Testing second-order perturbation theory for a hindered plane rotor

(a) A plane rotor has H = −d²/dθ² + V with V = −(1/2) cos θ + 4 cos 2θ, on 2π-periodic functions and in units of its rotational constant. E₀ is its lowest energy. Let C be the energy through second order in P = V. First order is too high and the second-order term is negative, which suggests E₀ ≥ C. Prove or refute this.
(b) As in (a), with V = −2 cos θ + 4 cos 2θ.

Bounds are rounded outwards (lower ones down, upper ones up). Gaps and percentages come from the rounded numbers as printed.

(a) The ground state has no node, so work among states even in θ. With c = cos θ ∈ [−1, 1], V = 8c² − c/2 − 4.

Without P = 8c² − c/2 − 4 the state is φ = 1, at energy 0. Averaging over the normalized measure, ⟨cⁿ⁺²⟩/⟨cⁿ⟩ = (n + 1)/(n + 2) and odd moments vanish, so ⟨c²⟩ = 1/2 and ⟨c⁴⟩ = 3/8. Then the first order is ⟨8c² − c/2 − 4⟩ = 4 − 4 = 0. The correction gφ solves −g″ = −8c² + c/2 + 4, and matching powers gives g = c/2 − 2c². The second order is
  ⟨gP⟩ = ⟨−16c⁴ + 5c³ + 31c²/4 − 2c⟩ = −6 + 31/8 = −17/8
so C = −17/8 = −2.125.

For real W(θ), integrating ‖ψ′ + Wψ‖² by parts gives H = A†A + U, with A = d/dθ + W and U = V + W′ − W². As A†A ≥ 0, E₀ ≥ inf U, and a number lies under U if the difference can be written with no negative term. With W = ac sin θ, U = a²c⁴ + (−a² + 2a + 8)c² − c/2 − a − 4, and inf U is largest near a = −2.18. For W = −(9c/4) sin θ,
  W′ = 9/4 − 9c²/2 and W² = 81c²/16 − 81c⁴/16
  U = 81c⁴/16 − 25c²/16 − c/2 − 7/4
  U + 209/100 = 81c⁴/16 − 25c²/16 − c/2 + 17/50 = (81/16)(c² − 1/5)² + (37/80)(c − 20/37)² + 7/2960 ≥ 0
so E₀ ≥ −209/100 = −2.09. That exceeds C, so the claim is true here.

Upper bound. The mean energy of any trial state is at least E₀. Take ψ = 1 + c/2, so that ψ′ = −(1/2) sin θ. Averaging over the normalized measure, ⟨cⁿ⁺²⟩/⟨cⁿ⟩ = (n + 1)/(n + 2) and odd moments vanish, so ⟨c²⟩ = 1/2 and ⟨c⁴⟩ = 3/8. Then
  norm = ⟨c²/4 + c + 1⟩ = 1/8 + 1 = 9/8
  kinetic = ⟨−c²/4 + 1/4⟩ = −1/8 + 1/4 = 1/8
  potential = ⟨2c⁴ + 63c³/8 + 13c²/2 − 9c/2 − 4⟩ = 3/4 + 13/4 − 4 = 0
and E₀ ≤ (1/8)/(9/8) = 1/9 < 0.112.

A more flexible state does better. Take ψ = 1 − 4c²/5, so that ψ′ = (8c/5) sin θ. With ⟨c⁶⟩ = 5/16 as well,
  norm = ⟨16c⁴/25 − 8c²/5 + 1⟩ = 6/25 − 4/5 + 1 = 11/25
  kinetic = ⟨−64c⁴/25 + 64c²/25⟩ = −24/25 + 32/25 = 8/25
  potential = ⟨128c⁶/25 − 8c⁵/25 − 384c⁴/25 + 4c³/5 + 72c²/5 − c/2 − 4⟩ = 8/5 − 144/25 + 36/5 − 4 = −24/25
and E₀ ≤ (8/25 − 24/25)/(11/25) = −16/11 < −1.454.

So −2.090 ≤ E₀ ≤ −1.454, a gap of 26% of the zero-point energy (2.48). Numerically (uncertified) E₀ ≈ −1.5261. On the same scale the lower bound misses it by 23%, and the upper bounds 0.112 and −1.454 by 66% and 2.9%. C = −2.125 lies below the numerical E₀ by 24% of that scale.

(b) With c = cos θ ∈ [−1, 1], V = 8c² − 2c − 4.

Without P = 8c² − 2c − 4 the state is φ = 1, at energy 0. Averaging over the normalized measure, ⟨cⁿ⁺²⟩/⟨cⁿ⟩ = (n + 1)/(n + 2) and odd moments vanish, so ⟨c²⟩ = 1/2 and ⟨c⁴⟩ = 3/8. Then the first order is ⟨8c² − 2c − 4⟩ = 4 − 4 = 0. The correction gφ solves −g″ = −8c² + 2c + 4, and matching powers gives g = 2c − 2c². The second order is
  ⟨gP⟩ = ⟨−16c⁴ + 20c³ + 4c² − 8c⟩ = −6 + 2 = −4
so C = −4.

With W = ac sin θ, U = a²c⁴ + (−a² + 2a + 8)c² − 2c − a − 4, and inf U is largest near a = −1.86. For W = −2c sin θ,
  W′ = 2 − 4c² and W² = 4c² − 4c⁴
  U = 4c⁴ − 2c − 2
  U + 11/4 = 4c⁴ − 2c + 3/4 = (c − 1/2)²[4(c + 1/2)² + 2] ≥ 0
so E₀ ≥ −11/4 = −2.75. That exceeds C, so the claim is true here.

Upper bound. Take ψ = 1 + c, so that ψ′ = −sin θ. Averaging over the normalized measure, ⟨cⁿ⁺²⟩/⟨cⁿ⟩ = (n + 1)/(n + 2) and odd moments vanish, so ⟨c²⟩ = 1/2 and ⟨c⁴⟩ = 3/8. Then
  norm = ⟨c² + 2c + 1⟩ = 1/2 + 1 = 3/2
  kinetic = ⟨−c² + 1⟩ = −1/2 + 1 = 1/2
  potential = ⟨8c⁴ + 14c³ − 10c − 4⟩ = 3 − 4 = −1
and E₀ ≤ (1/2 − 1)/(3/2) = −1/3 < −0.33.

A more flexible state does better. Take ψ = 1 + c/4 − 3c²/4, so that ψ′ = (3c/2 − 1/4) sin θ. With ⟨c⁶⟩ = 5/16 as well,
  norm = ⟨9c⁴/16 − 3c³/8 − 23c²/16 + c/2 + 1⟩ = 27/128 − 23/32 + 1 = 63/128
  kinetic = ⟨−9c⁴/4 + 3c³/4 + 35c²/16 − 3c/4 + 1/16⟩ = −27/32 + 35/32 + 1/16 = 5/16
  potential = ⟨9c⁶/2 − 33c⁵/8 − 13c⁴ + 67c³/8 + 51c²/4 − 4c − 4⟩ = 45/32 − 39/8 + 51/8 − 4 = −35/32
and E₀ ≤ (5/16 − 35/32)/(63/128) = −100/63 < −1.58.

So −2.75 ≤ E₀ ≤ −1.58, a gap of 48% of the zero-point energy (2.42). Numerically (uncertified) E₀ ≈ −1.709. On the same scale the lower bound misses it by 43%, and the upper bounds −0.33 and −1.58 by 57% and 5.3%. C = −4 lies below the numerical E₀ by 95% of that scale.